Local energies of the spin-(½, 1) Ising bond-alternating chain with a field along x

Each cell n ∈ ℤ has spins aₙ and bₙ of lengths ½ and 1 (ħ = 1), and

H = Σₙ [−aᶻₙbᶻₙ − 2 bᶻₙaᶻₙ₊₁ − aˣₙ − bˣₙ].

Bound the ground-state energy per cell, e, by Barta's inequality with Jastrow functions.

Bounds are rounded outwards (lower ones down, upper ones and ⟨H⟩ up), but a fraction's decimal after ≈ is rounded to the nearest. Gaps come from the printed bounds.

No off-diagonal element in the z basis is positive. The ground state is then nonnegative, so for any ψ > 0, e is an average of the local energy Hψ/ψ per cell over configurations, and at least its minimum. For spins of length s and z component m, put ψ = φ Π √binomial(2s, s + m). A step from m to m ± 1 then contributes s ∓ m in place of a square root. A pattern lists the sites in the order a₁, b₁, a₂, … and repeats. In patterns, +, 0 and − are m = 1, 0 and −1.

For φ = 1 the local energy is −3 on ↑+, −1.5 on ↑0, 0 on ↑−, −2.25 on ↑+↑0 and −2 on ↑−↓+, and a search of all patterns finds nothing lower than −3.

For φ = Πₙ u^((bᶻₙ)²), lowering aᶻₙ multiplies φ by 1; lowering bᶻₙ, by u^(−2bᶻₙ + 1) (with the values before the move).

pattern | local energy | at u = 2
↑+ | −2 − u⁻¹ | −2.5000
↑0 | −0.5 − u | −2.5000
↑− | 1 − u⁻¹ | 0.5000
↑+↑0 | −1.25 − 0.5(u⁻¹ + u) | −2.5000

Each piece of the local energy depends on at most two consecutive spins, so a configuration is a path through overlapping words, and the lowest is a cycle. The table shows a few, including the lowest from a search of them all, the pattern ↑+, so e ≥ −2.5.

For φ = Πₙ u^(2 aᶻₙbᶻₙ) v^((bᶻₙ)²) w^(2 bᶻₙaᶻₙ₊₁), lowering aᶻₙ multiplies φ by u^(−2bᶻₙ) w^(−2bᶻₙ₋₁); lowering bᶻₙ, by u^(−2aᶻₙ) v^(−2bᶻₙ + 1) w^(−2aᶻₙ₊₁).

pattern | local energy | at u = 7/5, v = 5/4, w = 7/5
↑+ | −1.5 − 0.5u⁻²w⁻² − u⁻¹v⁻¹w⁻¹ | −2.0383
↑0 | −0.5 − 0.5(u⁻¹vw⁻¹ + uvw) | −2.0439
↑− | 1.5 − uv⁻¹w − 0.5u²w² | −1.9888
↑+↑0 | −0.75 − 0.25(u⁻² + u⁻¹vw⁻¹ + w⁻² + uvw) − 0.5u⁻¹v⁻¹w⁻¹ | −1.9811
↑0↑−↓0↓+ | −0.25 − 0.25(u⁻¹vw⁻¹ + w⁻² + uvw + u²) − 0.5uv⁻¹w⁻¹ | −2.0395

With words of three spins, the search finds no cycle below the pattern ↑0, so e ≥ −2003/980 ≈ −2.0439.

A matrix-product state of bond dimension 16 gives e ≤ −1.915. Each row below optimizes one factor for every product of z components of its type and of even degree. Distances count places in the order above. The factors printed above were simplified, so a row of the same type can do better. A gap is the distance to −1.915 as a fraction of |e| ≈ 1.915.

products | factors | e ≥ | gap | some lowest patterns | ⟨H⟩ in ψ | time
one site | 1 | −2.5 | 31% | ↑+, ↑0 | −1.29999 | 0.01 s
pairs, distance ≤ 1 | 3 | −2.038 | 6.4% | ↑+, ↑0, ↓+ | −1.823 | 0.01 s
pairs, distance ≤ 2 | 5 | −1.98301 | 3.6% | ↑+, ↓−, ↑+↑0 | −1.856 | 0.02 s
pairs, distance ≤ 3 | 7 | −1.978 | 3.3% | ↑+, ↓−, ↑+↑0 | −1.865 | 0.08 s
pairs, distance ≤ 4 | 9 | −1.972 | 3.0% | ↑+, ↓−, ↑+↑0 | −1.869 | 0.1 s
pairs, distance ≤ 5 | 11 | −1.971 | 2.9% | ↑+, ↓−, ↑+↑+↑0 | not computed | 0.7 s
degree ≤ 4, distance ≤ 2 | 9 | −1.955 | 2.1% | ↑+, ↑0, ↓− | −1.877 | 0.05 s
degree ≤ 4, distance ≤ 3 | 19 | −1.941 | 1.4% | ↑+, ↑0, ↓+ | −1.889 | 0.4 s

So local energies and that state give −1.941 ≤ e ≤ −1.915. The lower bound comes from the optimized factors of the row “degree ≤ 4, distance ≤ 3”, by a separate certificate that is not printed. For comparison, locally translation-invariant density matrices on five spins give e ≥ −1.927 (0.2 s), a gap of 0.012, which is 2.2 times narrower than the 0.026 of local energies. Altogether, with those density matrices, −1.927 ≤ e ≤ −1.915.